Local energies for the Bose–Hubbard model on a square antiprism

The bonds ⟨ij⟩ are 1–2, 1–3, 1–7, 1–8, 2–3, 2–4, 2–8, 3–4, 3–5, 4–5, 4–6, 5–6, 5–7, 6–7, 6–8, 7–8. N bosons have H = −Σ t(bᵢ†bⱼ + bⱼ†bᵢ) + Σ U nᵢ(nᵢ − 1)/2. Enclose the lowest eigenvalue E₀ for
  (a) N = 3; t = 2; U = −1
  (b) N = 3; t = 3; U = −1

Bounds are rounded outwards (lower ones down, upper ones up). Percentages come from the rounded numbers as printed.

(a) Use the symmetric wavefunction ψ of the N positions, labelled by the sites' occupations. A hop from a site with n bosons then carries a factor n. No off-diagonal element is positive, so by Perron–Frobenius some ground state is nonnegative and has every symmetry. Up to the site permutations (1 2 3 4 5 6 7 8) and (1 3)(4 8)(5 7), the amplitudes (with their weights) are ψ₁ on 30000000 (8), ψ₂ on 21000000 (48), ψ₃ on 20100000 (48), ψ₄ on 20010000 (48), ψ₅ on 20001000 (24), ψ₆ on 11100000 (48), ψ₇ on 11010000 (96), ψ₈ on 11001000 (96), ψ₉ on 10101000 (48), ψ₁₀ on 10100100 (48). The weight w counts the configurations that share an amplitude, times N!/Π nᵢ!. H is symmetric for the squared norm Σ wψ², and ⟨H⟩ = Σ wψ(Hψ)/Σ wψ². On the amplitudes, H acts as
  (Hψ)₁ = −3ψ₁ − 12ψ₂ − 12ψ₃
  (Hψ)₂ = −2ψ₁ − 7ψ₂ − 2ψ₃ − 2ψ₄ − 8ψ₆ − 4ψ₇
  (Hψ)₃ = −2ψ₁ − 2ψ₂ − 5ψ₃ − 2ψ₄ − 2ψ₅ − 4ψ₆ − 4ψ₇ − 4ψ₉
  (Hψ)₄ = −2ψ₂ − 2ψ₃ − 3ψ₄ − 2ψ₅ − 8ψ₇ − 4ψ₈ − 4ψ₁₀
  (Hψ)₅ = −4ψ₃ − 4ψ₄ − ψ₅ − 8ψ₈ − 8ψ₉
  (Hψ)₆ = −8ψ₂ − 4ψ₃ − 8ψ₇ − 4ψ₈
  (Hψ)₇ = −2ψ₂ − 2ψ₃ − 4ψ₄ − 4ψ₆ − 2ψ₇ − 6ψ₈ − 2ψ₉ − 2ψ₁₀
  (Hψ)₈ = −2ψ₄ − 2ψ₅ − 2ψ₆ − 6ψ₇ − 6ψ₈ − 2ψ₉ − 4ψ₁₀
  (Hψ)₉ = −4ψ₃ − 4ψ₅ − 4ψ₇ − 4ψ₈ − 4ψ₉ − 4ψ₁₀
  (Hψ)₁₀ = −4ψ₄ − 4ψ₇ − 8ψ₈ − 4ψ₉ − 4ψ₁₀
The row sums are −27, −25, −25, −25, −25, −24, −24, −24, −24, −24, so E₀ ≥ −27 (Gershgorin).

For any positive ψ, the lowest level is a weighted average of the entry-by-entry ratios Hψ/ψ, as the overlap of ψ with that nonnegative ground state shows. So the least ratio is a lower bound (Barta), while ⟨H⟩ is an upper bound. ψ = (6, 5, 5, 5, 5, 5, 5, 5, 5, 5) gives Hψ = (−138, −127, −127, −125, −125, −120, −120, −120, −120, −120), with ratios −23, −25.4, −25.4, −25, −25, −24, −24, −24, −24, −24. The least gives E₀ ≥ −127/5 = −25.4, and ⟨H⟩ = (−6624 − 30480 − 30480 − 30000 − 15000 − 28800 − 57600 − 57600 − 28800 − 28800)/(288 + 1200 + 1200 + 1200 + 600 + 1200 + 2400 + 2400 + 1200 + 1200) ≤ −24.3780.

ψ = (20, 18, 18, 18, 18, 17, 17, 17, 17, 17) gives Hψ = (−492, −442, −442, −434, −434, −420, −416, −412, −416, −412), with ratios of about −24.6, −24.56, −24.56, −24.11, −24.11, −24.71, −24.47, −24.24, −24.47, −24.24. The least gives E₀ ≥ −420/17 ≥ −24.7059, and ⟨H⟩ = (−78720 − 381888 − 381888 − 374976 − 187488 − 342720 − 678912 − 672384 − 339456 − 336192)/(3200 + 15552 + 15552 + 15552 + 7776 + 13872 + 27744 + 27744 + 13872 + 13872) ≤ −24.3939.

Hence −24.7059 ≤ E₀ ≤ −24.3939, a gap of 1.5% of the trial energy's depth below the best unsymmetrized configuration (at −3). Numerically (uncertified) E₀ ≈ −24.3966, so the lower bound has over 99% of the slack.

(b) Now
  (Hψ)₁ = −3ψ₁ − 18ψ₂ − 18ψ₃
  (Hψ)₂ = −3ψ₁ − 10ψ₂ − 3ψ₃ − 3ψ₄ − 12ψ₆ − 6ψ₇
  (Hψ)₃ = −3ψ₁ − 3ψ₂ − 7ψ₃ − 3ψ₄ − 3ψ₅ − 6ψ₆ − 6ψ₇ − 6ψ₉
  (Hψ)₄ = −3ψ₂ − 3ψ₃ − 4ψ₄ − 3ψ₅ − 12ψ₇ − 6ψ₈ − 6ψ₁₀
  (Hψ)₅ = −6ψ₃ − 6ψ₄ − ψ₅ − 12ψ₈ − 12ψ₉
  (Hψ)₆ = −12ψ₂ − 6ψ₃ − 12ψ₇ − 6ψ₈
  (Hψ)₇ = −3ψ₂ − 3ψ₃ − 6ψ₄ − 6ψ₆ − 3ψ₇ − 9ψ₈ − 3ψ₉ − 3ψ₁₀
  (Hψ)₈ = −3ψ₄ − 3ψ₅ − 3ψ₆ − 9ψ₇ − 9ψ₈ − 3ψ₉ − 6ψ₁₀
  (Hψ)₉ = −6ψ₃ − 6ψ₅ − 6ψ₇ − 6ψ₈ − 6ψ₉ − 6ψ₁₀
  (Hψ)₁₀ = −6ψ₄ − 6ψ₇ − 12ψ₈ − 6ψ₉ − 6ψ₁₀
The row sums are −39, −37, −37, −37, −37, −36, −36, −36, −36, −36, so E₀ ≥ −39.

ψ = (6, 5, 5, 5, 5, 5, 5, 5, 5, 5) gives Hψ = (−198, −188, −188, −185, −185, −180, −180, −180, −180, −180), with ratios −33, −37.6, −37.6, −37, −37, −36, −36, −36, −36, −36. The least gives E₀ ≥ −188/5 = −37.6, and ⟨H⟩ = (−9504 − 45120 − 45120 − 44400 − 22200 − 43200 − 86400 − 86400 − 43200 − 43200)/(288 + 1200 + 1200 + 1200 + 600 + 1200 + 2400 + 2400 + 1200 + 1200) ≤ −36.3705.

ψ = (90, 83, 83, 81, 81, 80, 79, 78, 79, 78) gives Hψ = (−3258, −3026, −3014, −2949, −2949, −2910, −2874, −2844, −2868, −2838), with ratios of about −36.2, −36.46, −36.31, −36.41, −36.41, −36.375, −36.38, −36.46, −36.30, −36.38. The least gives E₀ ≥ −474/13 ≥ −36.4616, and ⟨H⟩ = (−2345760 − 12055584 − 12007776 − 11465712 − 5732856 − 11174400 − 21796416 − 21295872 − 10875456 − 10625472)/(64800 + 330672 + 330672 + 314928 + 157464 + 307200 + 599136 + 584064 + 299568 + 292032) ≤ −36.3889.

Hence −36.4616 ≤ E₀ ≤ −36.3889, a gap of 0.22% of the trial energy's depth below the best unsymmetrized configuration (at −3). Numerically E₀ ≈ −36.3891, so the lower bound has over 99% of the slack.